Quantum free energy of two oscillators with a biquadratic coupling at T = 1

With ħ and Boltzmann's constant 1, H = (p_x² + p_y²)/2 + V on the whole plane, and V = (1/2)x² + y² + (1/4)x²y². Bound F = −T ln Z, where Z = tr e^(−H/T).

Bounds are rounded outwards (lower ones down, upper ones up), and the gaps between them come from the printed numbers.

Take a Gaussian state centred at 0 with covariances [5/6, 0; 0, 1/2] in position and [6/5, 0; 0, 6/5] in momentum. By Wick, ⟨x²y²⟩ = 5/12, ⟨x²⟩ = 5/6 and ⟨y²⟩ = 1/2, so ⟨H⟩ = 6/5 + 5/48 + 5/12 + 1/2 = 533/240. The covariances' product has eigenvalues (n + ½)² = 3/5, 1, and those Bose occupations give the entropy S = Σ[(n + 1)ln(n + 1) − n ln n] ≈ 1.6189. Any state has ⟨H⟩ − TS ≥ F (Gibbs–Bogoliubov), so F ≤ 0.6020.

Oscillator states |n,m⟩ of frequencies 1 and 3/2 have ⟨H⟩ = (1/6)nm + (13/12)n + (3/2)m + 5/4, whose lowest values are 1.250, 2.333, 2.750, 3.417, 4.000, 4.250. By Peierls's inequality their Boltzmann factors sum to at most Z, so all those with n, m ≤ 17 together give F ≤ 0.6040.

From below, V = (1/2)x² + y² + P with P = (1/4)(xy)² ≥ 0. Dropping P lowers every level, and leaves a harmonic well with floor 0 and ω² = 1, 2. The floor plus Σ T ln(2 sinh(ω/2T)), about 0.04132 + 0.42856, gives F ≥ 0.4698.

Golden–Thompson, tr e^(A+B) ≤ tr e^A e^B, puts F above its classical value: Z ≤ (T/2π) ∫e^(−V/T). The first factor is 0.159155, and interval arithmetic puts the integral at most 4.0575, so F ≥ 0.4373.

Jensen's inequality for paths about their centroid (Feynman–Hibbs) smears V with variance 1/(12T) = 1/12 into (1/4)x²y² + (25/48)x² + (49/48)y² + 73/576. The same formula then bounds Z from below, with an integral of at least 3.48051, so F ≤ 0.5907.

Now keep P, and let Π project on the harmonic well's states of few quanta. The levels of ΠHΠ bound F from above. Replacing P by the smaller PΠ(ΠPΠ)⁻¹ΠP (Bazley–Fox) bounds it from below, and changes only finitely many harmonic levels, so the rest sum exactly. Gaps are relative to the estimated mean energy above V's minimum, Δ ≈ 2.20.
quanta | states | F ≥ | F ≤ | gap/Δ | time
1 | 3 | 0.537 | 0.808 | 12% | <0.01 s
2 | 6 | 0.563 | 0.670 | 4.9% | <0.01 s
4 | 15 | 0.582 | 0.603 | 0.95% | <0.01 s
6 | 28 | 0.5867 | 0.5907 | 0.18% | <0.01 s
8 | 45 | 0.58757 | 0.58833 | 0.035% | 0.01 s
12 | 91 | 0.587766 | 0.587798 | 0.0015% | 0.03 s
16 | 153 | 0.5877745 | 0.5877759 | 6.4×10⁻⁵% | 0.07 s
22 | 276 | 0.5877748 | 0.5877749 | 4.5×10⁻⁶% | 0.2 s
With 15 states the first levels lie in [1.2473, 1.2474], [2.322, 2.325], [2.734, 2.737], [3.385, 3.390], [3.948, 3.954], [4.218, 4.223].

These are the bounds on F over a range of temperatures, with each simple method's parameters chosen anew.
T | harmonic: F ≥ | classical: F ≥ | 276 states | Gaussian: F ≤ | Peierls: F ≤ | Hibbs: F ≤
2 | −2.018 | −1.778 | [−1.691, −1.690] | −1.635 | −1.641 | −1.689
1 | 0.469 | 0.437 | [0.587, 0.588] | 0.602 | 0.604 | 0.591
1/2 | 1.103 | 0.892 | [1.159, 1.160] | 1.165 | 1.165 | 1.177
1/4 | 1.201 | 0.786 | [1.243, 1.244] | 1.248 | 1.247 | 1.343